Three electrons on a ring with a lattice of three wells

Three electrons (ħ = m = 1) move in the continuum on a ring of circumference 6, with −3 ≤ x ≤ 3, in the potential v(x) = −0.2 cos(πx). They have the softened Coulomb repulsion w(r) = 1/√(r² + 1) along the chord r = (6/π)|sin(πΔx/6)|. E is the lowest doublet without flux. What does a flux Φ of half a quantum do?

Bounds, including those on w and one-electron levels, are rounded outwards (lower ones down, upper ones up). Tabulated gaps come from the printed numbers.

The lowest one-electron levels are:
Φ | orbital | free wavenumber | energy to first order in v | certified at least
0 | 1 | 0 | 0 + 0 | −0.005
0 | 2, 3 | ±(1/3)π | 0.548 + 0 ± 0 | 0.541, 0.541
0 | 4, 5 | ±(2/3)π | 2.193 + 0 ± 0 | 2.198, 2.198
½ | 1, 2 | ±(1/6)π | 0.137 + 0 ± 0 | 0.132, 0.132
½ | 3, 4 | ±(1/2)π | 1.234 + 0 ± 0.100 | 1.132, 1.332
Dropping w gives E ≥ −2 × 0.005 + 0.541 = 0.531, and w ≥ w(6/π) ≥ 0.463 for each of three pairs raises that to 1.920.

A preliminary trial state gives E ≤ 2.36. Bazley's inequality w ≥ P[P(w + c)⁻¹P]⁻¹P − c holds for any projection P and shift c > 0. If P keeps the orbital products with energy under the cutoff 2.36 + 3c, all others stay at or above 2.36, and a finite matrix gives the bound. Projected singly, the pairs in the orbitals (1,1,2), even or odd under exchange, would trade means for harmonic means:
pair | number | ⟨w⟩ | 1/⟨1/(w + 0.1)⟩ − 0.1
(1,1) even | 1 | 0.657 | 0.618
(1,2) odd | 1.5 | 0.657 − 0.122 ≈ 0.535 | 0.524
(1,2) even | 0.5 | 0.657 + 0.122 ≈ 0.779 | 0.747
First order is about 0.531 + 0.657 + 1.5 × 0.535 + 0.5 × 0.779 ≈ 2.380. The cutoff 2.66 keeps ten doublets and gives 2.333.

Rayleigh–Ritz gives upper bounds, and gaps are relative to w's effect, 1.83.
c | cutoff | states | lower | upper | gap | time
0.1 | 2.66 | 10 | 2.333 | 2.368 | 1.9% | 20 ms
1 | 5.36 | 40 | 2.35698 | 2.35790 | 0.050% | 30 ms
3 | 11.36 | 128 | 2.357624 | 2.357661 | 0.0020% | 40 ms
7 | 23.36 | 394 | 2.3576500 | 2.3576510 | 5.5×10⁻⁵% | 90 ms
At the fixed cutoff 11.36, c = 0.15 gives 2.357508, c = 1.5 gives 2.357600, c = 3 gives 2.357624 and c = 3.3 gives only the omitted states' 11.36 − 3 × 3.3 = 1.46. Altogether 2.3576500 ≤ E ≤ 2.3576510. Even without w, the enclosures of the orbital energies would leave a gap of 4.9×10⁻⁷.

The same method encloses the other states.
state | bound without w | main orbitals and weight | lower | upper | minus E
lowest quartet at Φ = 0 | 1.077 | degenerate | 2.7643297 | 2.7643313 | [0.4066787, 0.4066813]
lowest doublet at Φ = ½ | 0.396 | degenerate | 2.2224247 | 2.2224256 | [−0.1352263, −0.1352244]
lowest quartet at Φ = ½ | 1.396 | degenerate | 3.0783088 | 3.0783102 | [0.7206578, 0.7206602]
The flux lowers the ground state by between 0.1352244 and 0.1352263. The ground state is a doublet at both fluxes.

Other repulsions give:
w | ground state at Φ = 0 | at Φ = ½ | shift
0.1/√(r² + 1) | doublet [0.71748, 0.71749] | doublet [0.58210, 0.58211] | [−0.13539, −0.13537]
0.25/√(r² + 1) | doublet [0.99337, 0.99338] | doublet [0.85799, 0.85800] | [−0.13539, −0.13537]
0.5/√(r² + 1) | doublet [1.45081, 1.45082] | doublet [1.31545, 1.31547] | [−0.13537, −0.13534]
1.5/√(r² + 1) | doublet [3.25497, 3.25498] | doublet [3.12000, 3.12001] | [−0.13498, −0.13496]